The equation of state of the t–J model on a chain with four-rings, hexagons and five sites per cell

Spin-½ electrons move on an infinite one-dimensional lattice with sites A, B, C, D and E in each cell, and the operators c are projected so that no site is doubly occupied. Each cell's bonds, with the far end's cell offset in brackets, are of four types:
  α: A–E
  β: B–D, C–D
  γ: B–E, E–C(1)
  δ: A–E(1), E–A(1)
Coordination numbers are 3 for A, 2 for B, C and D, and 5 for E.

  H = Σ_bonds [−t T_ij + J(S_i·S_j − (1/4) n_i n_j)],

with T_ij = Σ_σ (c†_iσ c_jσ + h.c.), n_i = n_i↑ + n_i↓ and S_i the spin at i. Here t = 1 and J = 0.4. Let e(n) be the ground-state energy per site at n electrons per site. What do bounds on it prove about the chemical potential, the charge gap at n = 3/5 and phase separation?

Bounds are rounded outwards (lower ones down, upper ones up), and the lines' intercepts down. Percentages come from the printed numbers.

Lower bounds come from Anderson's argument. In a symmetry-averaged state equivalent terms have equal means, so one cell of H − μ Σ n_i has the same mean as any cluster operator h with the same total coefficient for each type of term. That mean is at least the lowest level of h over all particle numbers. The equivalent sites are B ~ C. The coefficients are optimized on the sites A0 E0 A1 C1 D1, and then on E0 A1 B1 C1 D1 E1 B2 C2 D2 E2, there with T_ij and S_i·S_j allowed on further pairs, in 4 s a point. Sites are named by position, so B1 is site B of cell 1. Upper bounds are from matrix-product states of bond dimension up to 56. The gap between the two is given relative to the energy that the upper bound gains over uncorrelated sites, filled at random.

At n = 3/5, with sites numbered from 1 as listed, the coefficients on five sites, at μ = 0.67, round to
  h = −T_12 − 2 T_45 − 2 T_24 − 2 T_23 + 0.4 S_1·S_2 + 0.8 S_4·S_5 + 0.8 S_2·S_4 + 0.8 S_2·S_3 − 0.1 n_1 n_2 − 0.2 n_4 n_5 − 0.2 n_2 n_4 − 0.2 n_2 n_3 − 0.17 n_1 − 0.5 n_3 − 1.34 n_4 − 0.67 n_5 − 0.67 n_2.
With 0, 1, 2, … electrons the lowest levels are about 0.00, −4.24, −6.59, −7.011, −6.86, −5.39. The proved minimum gives e ≥ [−7.0112 + 0.67 × 3]/5 ≥ −1.001.

The table's other lower bounds, including all those on 10 sites, come from separate certificates that are not shown. Unless stated otherwise, what follows uses the better lower bound in each row. Each certificate holds at every density, as a line of slope μ below e(n).
n | lower bound, 5 sites | lower bound, 10 sites | upper bound | uncorrelated sites | gap | the better bound's line
1/10 | −0.339 | −0.337 | −0.300 | −0.001 | 12% | −0.074 − 2.639n
1/5 | −0.625 | −0.574 | −0.499 | −0.006 | 15% | −0.266 − 1.542n
3/10 | −0.792 | −0.714 | −0.636 | −0.013 | 13% | −0.321 − 1.31n
2/5 | −0.948 | −0.827 | −0.728 | −0.022 | 14% | −0.596 − 0.579n
1/2 | −1.005 | −0.880 | −0.769 | −0.035 | 15% | −0.798 − 0.165n
3/5 | −1.001 | −0.887 | −0.769 | −0.050 | 16% | −1.024 + 0.228n
4/5 | −0.833 | −0.739 | −0.639 | −0.090 | 18% | −1.546 + 1.008n
Exactly, e(0) = 0.

Since e is convex, its slopes on either side of n lie between those of any chords to a lower and a higher density. The best chords give:
  n = 1/10: μ ≥ (−0.337 − 0)/0.1 ≥ −3.37 and μ ≤ (−0.499 + 0.337)/0.1 ≤ −1.62
  n = 1/5: μ ≥ (−0.574 + 0.300)/0.1 ≥ −2.74 and μ ≤ (−0.728 + 0.574)/0.2 ≤ −0.77
  n = 3/10: μ ≥ (−0.714 + 0.300)/0.2 ≥ −2.07 and μ ≤ (−0.769 + 0.714)/0.2 ≤ −0.27
  n = 2/5: μ ≥ (−0.827 + 0.499)/0.2 ≥ −1.64 and μ ≤ (−0.769 + 0.827)/0.2 ≤ 0.29
  n = 1/2: μ ≥ (−0.880 + 0.636)/0.2 ≥ −1.22 and μ ≤ (−0.639 + 0.880)/0.3 ≤ 0.81
  n = 3/5: μ ≥ (−0.887 + 0.728)/0.2 ≥ −0.80 and μ ≤ (−0.639 + 0.887)/0.2 ≤ 1.24
  n = 4/5: μ ≥ (−0.739 + 0.769)/0.2 ≥ 0.15
The charge gap at n = 3/5, the jump of the slope, is at most 1.24 + 0.80 = 2.04. Chords cannot show that it is positive.

If two densities coexist, e is linear between them. That rules out these pairs, and any that enclose them:
  0 and 1/5: mixed with weights 1/2 and 1/2, they have energy at least −0.287, but e(1/10) ≤ −0.300;
  1/10 and 1/2: mixed with weights 1/2 and 1/2, they have energy at least −0.609, but e(3/10) ≤ −0.636;
  3/10 and 4/5: mixed with weights 3/5 and 2/5, they have energy at least −0.724, but e(1/2) ≤ −0.769.

At a given μ the density minimizes e − μn. A line a + sn and a trial value Φ of e − μn then require a + (s − μ)n ≤ Φ.
  At μ = −1.9 the state with n = 1/5 reaches −0.119, so n ≥ (−0.119 + 0.074)/(−2.639 + 1.9) ≥ 0.06 and n ≤ (−0.119 + 0.321)/(−1.31 + 1.9) ≤ 0.35.
  At μ = −1.2 the state with n = 3/10 reaches −0.276, so n ≥ (−0.276 + 0.074)/(−2.639 + 1.2) ≥ 0.14 and n ≤ (−0.276 + 0.798)/(−0.165 + 1.2) ≤ 0.51.
  At μ = −0.5 the state with n = 2/5 reaches −0.528, so n ≥ (−0.528 + 0.321)/(−1.31 + 0.5) ≥ 0.25 and n ≤ (−0.528 + 1.546)/(1.008 + 0.5) ≤ 0.68.
  At μ = 0.3 the state with n = 3/5 reaches −0.949, so n ≥ (−0.949 + 0.596)/(−0.579 − 0.3) ≥ 0.40 and n ≤ (−0.949 + 1.546)/(1.008 − 0.3) ≤ 0.85.